Delsarte–Yudin bounds for 43 axes on ℝP² with the dome-shaped repulsion max(0, 1 − (r/0.7)²)²

N = 43 undirected axes in ℝ³ act as classical particles. Two at an angle θ have the distance r = sin θ. The energy E sums max(0, 1 − (r/0.7)²)² over all 903 pairs, and E₀ is its minimum. Particles may coincide.

Bounds are rounded outwards (lower ones down, upper ones up). Gaps and the slack on the trial come from the printed bounds.

Write max(0, 1 − (r/0.7)²)² as f(t), with t = cos²θ. The zonal polynomials of ℝP² are P₁ = (3t − 1)/2, P₂ = (35t² − 30t + 3)/8, P₃ = (231t³ − 315t² + 105t − 5)/16, P₄ = (6435t⁴ − 12012t³ + 6930t² − 1260t + 35)/128, P₅ = (46189t⁵ − 109395t⁴ + 90090t³ − 30030t² + 3465t − 63)/256, … By the addition theorem, each structure factor S_k = 1 + (2/43) Σ_pairs P_k(t) is a sum of squares. For h = Σ c_k P_k,
E = 924.5 c₀ − 21.5 h(1) + Σ_pairs (f − h) + 21.5 Σ_(k≥1) c_k S_k,
so E₀ ≥ 924.5 c₀ − 21.5 h(1) if h ≤ f and c₁, c₂, … ≥ 0. Numerically f = 0.0876 + 0.354 P₁ + 0.373 P₂ + 0.197 P₃ + 0.0210 P₄ − 0.0360 P₅ − 0.00888 P₆ + 0.0140 P₇ + … The negative P₅ term rules out h = f.

Linear programs find h, and interval arithmetic proves h ≤ f. The dual optimum (uncertified) gives a particle w partners at each contact point t, and its first negative S_k shows the least degree worth trying next. Up to degree 1 nothing beats h = 0 noticeably.
degree | t (w) with w ≥ 0.01 | f(t) | lower bound | next S_k ≤ −0.002 (k ≤ 30) | seconds
2 | 0 (18.6), 0.57 (23.4) | 0, 0.015 | 7.5 | S₃ = −12 | 0.03
3 | 0.095 (25.5), 0.634 (15.3), 1 (1.2) | 0, 0.064, 1 | 47.35 | S₄ = −4.1 | 0.04
4 | 0.081 (23.9), 0.585 (16.3), 1 (1.9) | 0, 0.023, 1 | 48.39 | S₆ = −2.4 | 0.05
6 | 0 (2.6), 0.097 (21.7), 0.593 (15.9), 1 (1.8) | 0, 0, 0.029, 1 | 48.76 | S₇ = −1.3 | 0.05
8 | 0.053 (13.9), 0.137 (10.7), 0.596 (15.6), 1 (1.8) | 0, 0, 0.031, 1 | 49.04 | S₁₂ = −0.028 | 0.06
12 | 0 (0.02), 0.054 (13.9), 0.138 (10.7), 0.596 (15.6), 1 (1.8) | 0, 0, 0, 0.031, 1 | 49.04 | S₂₀ = −1.2 | 0.08
20 | 0.049 (10.7), 0.085 (5.1), 0.143 (8.8), 0.596 (15.6), 1 (1.8) | 0, 0, 0, 0.031, 1 | 49.04 | – | 0.08

The best of 300 descents puts the particles on 16 sites, to within r = 0.02: 11 sites holding 3 and 5 sites holding 2. Between sites t runs from 0.032 to 0.638. Its S_k start 0.0086, 0.013, 0.15, 0.084, 11, 1.2, 0.019. Its verified energy gives 49.04 ≤ E₀ ≤ 51.05. Random positions average 79.11, so the correlation energy (the amount that the upper bound saves) is 28.06. Relative to the correlation energy, the gap is 155% at degree 2, 13% at 3, 9.5% at 4, 8.2% at 6, 7.2% at 8, 7.2% at 12 and 7.2% at 20.

A short certificate is exactly
h = 0.0758 + 0.329 P₁ + 0.371 P₂ + 0.19 P₃ + 0.026 P₄ + 0.008 P₆,
with h ≤ f proved on 12 subintervals. It has h(1) = 0.9998 against f(1) = 1, so E₀ ≥ 48.58. Its slack on the trial is 2.47. From unrounded values, the S_k supply 42.1% of that, including S₁ (2.5%), S₂ (4.2%), S₃ (25.3%) and S₆ (8.2%). The table shares out the rest, assigning the trial's pairs to the nearest local minimum of f − h.
t | P₁, P₂, P₃, P₄, P₆ | f | h | pairs | share of slack
0 | −0.5, 0.375, −0.313, 0.273, 0.226 | 0 | −4×10⁻⁵ | 195 | 5.7%
0.092 | −0.362, 0.067, 0.136, −0.243, −0.175 | 0 | −0.0003 | 340 | 20.8%
0.593 | 0.39, −0.31, −0.333, 0.122, 0.001 | 0.0287 | 0.0287 | 330 | 31.1%
1 | 1, 1, 1, 1, 1 | 1.0000 | 0.9998 | 38 | 0.3%

The same h gives E₀ ≥ 0.0379N² − 0.4999N for every N.
N | lower | trial's sites × occupancy | upper
41 | 43.21 | 9×3 + 7×2 | 45.87
42 | 45.85 | 10×3 + 6×2 | 48.23
43 | 48.58 | 11×3 + 5×2 | 51.05
44 | 51.37 | 12×3 + 4×2 | 53.90
45 | 54.25 | 13×3 + 3×2 | 56.79

Must particles come close? If all pairs have r ≥ r₀, h ≤ f is only needed there, and degree 30 gives E ≥ 49.39 for r₀ = 0.05, E ≥ 50.57 for r₀ = 0.1 and E ≥ 54.43 for r₀ = 0.2. The last exceeds the upper bound, so every ground state has a pair with r < 0.2.